Order of two Bloch levels at A in a hexagonal lattice with space group P6̄

A particle in the infinite continuum has H = −∇² + V, with

V = −0.1 C₁ − 0.05 C₂ − 0.05 C₃
C₁ = cos z
C₂ = [sin x − sin y − sin(x − y)] cos z
C₃ = sin(2x − y) − sin(x − 2y) − sin(x + y)

The coordinates are the phases bᵢ·r of the cell's reciprocal basis, so ∇² = ∂x² + ∂x∂y + ∂y² + 0.5∂z², with energies in units of ħ²b₁²/2m. Reciprocal vectors G = (h, j, l) have integer entries, and |G|² = h² + hj + j² + 0.5l².

At Bloch vector k = (0, 0, 1/2), sector A is even under (x, y, z) → (−x + y, −x, −z). Sector B is odd under (−x + y, −x, −z). Bound their lowest levels, E_A and E_B, and Δ = E_B − E_A.

Bounds and percentage ranges are rounded outwards (lower limits down, upper ones up). Percentages, and bounds on Δ for this V, come from the printed numbers.

Term by term V ≥ −(0.1×1 + 0.05×3 + 0.05×3) = −0.4, and subdividing the cell proves V ≥ v = −0.246.

Sector A has symmetrized waves of kinetic energy 0.125, 1.125, 1.125, …, of which eight are needed.

function | kinetic energy t | mean square
f₁ = cos(z/2) | 0.125 | 1/2
f₂ = [sin x − sin y − sin(x − y)] cos(z/2) | 1.125 | 3/4
f₃ = cos(3z/2) | 1.125 | 1/2
f₄ = [sin x − sin y − sin(x − y)] cos(3z/2) | 2.125 | 3/4
f₅ = [sin(2x − y) − sin(x − 2y) − sin(x + y)] cos(z/2) | 3.125 | 3/4
f₆ = cos(5z/2) | 3.125 | 1/2
f₇ = [sin(2x − y) − sin(x − 2y) − sin(x + y)] cos(3z/2) | 4.125 | 3/4
f₈ = [sin x − sin y − sin(x − y)] cos(5z/2) | 4.125 | 3/4

C₁f₁ = (1/2) f₁ + (1/2) f₃
C₂f₁ = (1/2) f₂ + (1/2) f₄
C₃f₁ = f₅
Vf₁ = −0.05 f₁ − 0.025 f₂ − 0.05 f₃ − 0.025 f₄ − 0.05 f₅
C₁f₃ = (1/2) f₁ + (1/2) f₆
C₂f₃ = (1/2) f₂ + (1/2) f₈
C₃f₃ = f₇
Vf₃ = −0.05 f₁ − 0.025 f₂ − 0.05 f₆ − 0.05 f₇ − 0.025 f₈

So f₁ has energy θ = 0.125 − 0.05 = 0.075, and squared couplings (after normalization) w₂ = 0.025²×(3/2) = 0.0009375, w₃ = 0.05² = 0.0025, w₄ = 0.025²×(3/2) = 0.0009375 and w₅ = 0.05²×(3/2) = 0.00375. Orthogonal to f₁ and f₃, H ≥ t + v ≥ 1.125 − 0.246 = 0.879. So E = 0.0694 is a lower bound if the Schur complement of H − E on f₁ and f₃ is nonnegative. Each other function lowers that by at most the product of its couplings over t + v − E, which leaves 1/2 × [[a, b], [b, c]], with
a = 0.0056 − 0.0009375/0.8096 − 0.0009375/1.8096 − 0.00375/2.8096 ≥ 0.00258
c = 1.0556 − 0.0009375/0.8096 − 0.0025/2.8096 − 0.0046875/3.8096 ≥ 1.05232
|b| = |−0.05 − 0.0009375/0.8096| ≤ 0.05116
As a > 0 and ac ≥ b², E_A ≥ 0.0694. From above, f₁ + u f₃ has energy (0.075 − 0.1 u + 1.125 u²)/(1 + u²), and u = 0.048 gives E_A ≤ 0.0727.

Sector B starts at t = 0.125, 1.125, 1.125, …, of which eight are needed.

function | t | mean square
g₁ = sin(z/2) | 0.125 | 1/2
g₂ = [sin x − sin y − sin(x − y)] sin(z/2) | 1.125 | 3/4
g₃ = sin(3z/2) | 1.125 | 1/2
g₄ = [sin x − sin y − sin(x − y)] sin(3z/2) | 2.125 | 3/4
g₅ = [sin(2x − y) − sin(x − 2y) − sin(x + y)] sin(z/2) | 3.125 | 3/4
g₆ = sin(5z/2) | 3.125 | 1/2
g₇ = [sin(2x − y) − sin(x − 2y) − sin(x + y)] sin(3z/2) | 4.125 | 3/4
g₈ = [sin x − sin y − sin(x − y)] sin(5z/2) | 4.125 | 3/4

C₁g₁ = −(1/2) g₁ + (1/2) g₃
C₂g₁ = −(1/2) g₂ + (1/2) g₄
C₃g₁ = g₅
Vg₁ = 0.05 g₁ + 0.025 g₂ − 0.05 g₃ − 0.025 g₄ − 0.05 g₅
C₁g₃ = (1/2) g₁ + (1/2) g₆
C₂g₃ = (1/2) g₂ + (1/2) g₈
C₃g₃ = g₇
Vg₃ = −0.05 g₁ − 0.025 g₂ − 0.05 g₆ − 0.05 g₇ − 0.025 g₈

Here θ = 0.125 + 0.05 = 0.175, and w₂ = 0.025²×(3/2) = 0.0009375, w₃ = 0.05² = 0.0025, w₄ = 0.025²×(3/2) = 0.0009375 and w₅ = 0.05²×(3/2) = 0.00375. Keeping g₁ and g₃, with E = 0.1692 below 1.125 − 0.246:
a = 0.0058 − 0.0009375/0.7098 − 0.0009375/1.7098 − 0.00375/2.7098 ≥ 0.00254
c = 0.9558 − 0.0009375/0.7098 − 0.0025/2.7098 − 0.0046875/3.7098 ≥ 0.95229
|b| = |−0.05 + 0.0009375/0.7098| ≤ 0.04868
As a > 0 and ac ≥ b², E_B ≥ 0.1692. From above, g₁ + u g₃ has energy (0.175 − 0.1 u + 1.125 u²)/(1 + u²), and u = 0.052 gives E_B ≤ 0.1724.

So far 0.0965 ≤ Δ ≤ 0.103, which already puts A lower. Now let P project on a sector's n functions of least kinetic energy, listed above or not. Ritz's upper bound ignores the rest. Schur's lower bound keeps the couplings to them, but lowers V to −0.246 among them. Aronszajn's lowers W = V + 0.246 ≥ 0 to WP(PWP)⁻¹PW, and also bounds the second level, which Temple's inequality needs.

sector | n | Ritz (upper) | Schur | Aronszajn | Temple | (upper − best lower)/splitting | time
A | 1 | 0.0750 | 0.0689 | 0.0690 | 0.0648 | 6.0% | 3 ms
A | 4 | 0.0717 | 0.0696 | 0.0697 | 0.0666 | 2.0% | 2 ms
A | 9 | 0.0698486 | 0.0698420 | 0.0698421 | 0.0698207 | 0.0065% | 2 ms
A | 20 | 0.06984301 | 0.06984240 | 0.06984240 | 0.06983832 | 0.00061% | 3 ms
B | 1 | 0.1750 | 0.1682 | 0.1683 | 0.1634 | 6.7% | 4 ms
B | 4 | 0.1716 | 0.1696 | 0.1696 | 0.1666 | 2.0% | 4 ms
B | 9 | 0.1698560 | 0.1698490 | 0.1698490 | 0.1698262 | 0.0070% | 4 ms
B | 20 | 0.16984992 | 0.16984939 | 0.16984939 | 0.16984573 | 0.00053% | 5 ms

Hence 0.10000638 ≤ Δ ≤ 0.10000752, and A is lower. Among all the levels at this k (uncertified), E_A is band 1 and E_B is band 2.

First-order perturbation theory gives Δ = 0.1. Second order gives 0.075 − 0.0034375/1 − 0.0009375/2 − 0.00375/3 ≈ 0.06984375 for A, which is provably too high, by 0.00073% to 0.0014% of |Δ|. For B it gives 0.175 − 0.0034375/1 − 0.0009375/2 − 0.00375/3 ≈ 0.16984375, which is provably too low, by 0.0056% to 0.0062% of |Δ|.

With λV in place of V, second order predicts Δ ≈ 0.1 λ.

λ | predicted | certified Δ
−1 | −0.100 | [−0.101, −0.100]
0.25 | 0.0250 | [0.0250, 0.0251]
0.5 | 0.0500 | [0.0500, 0.0501]
1 | 0.100 | [0.100, 0.101]
2 | 0.200 | [0.200, 0.201]
4 | 0.400 | [0.399, 0.400]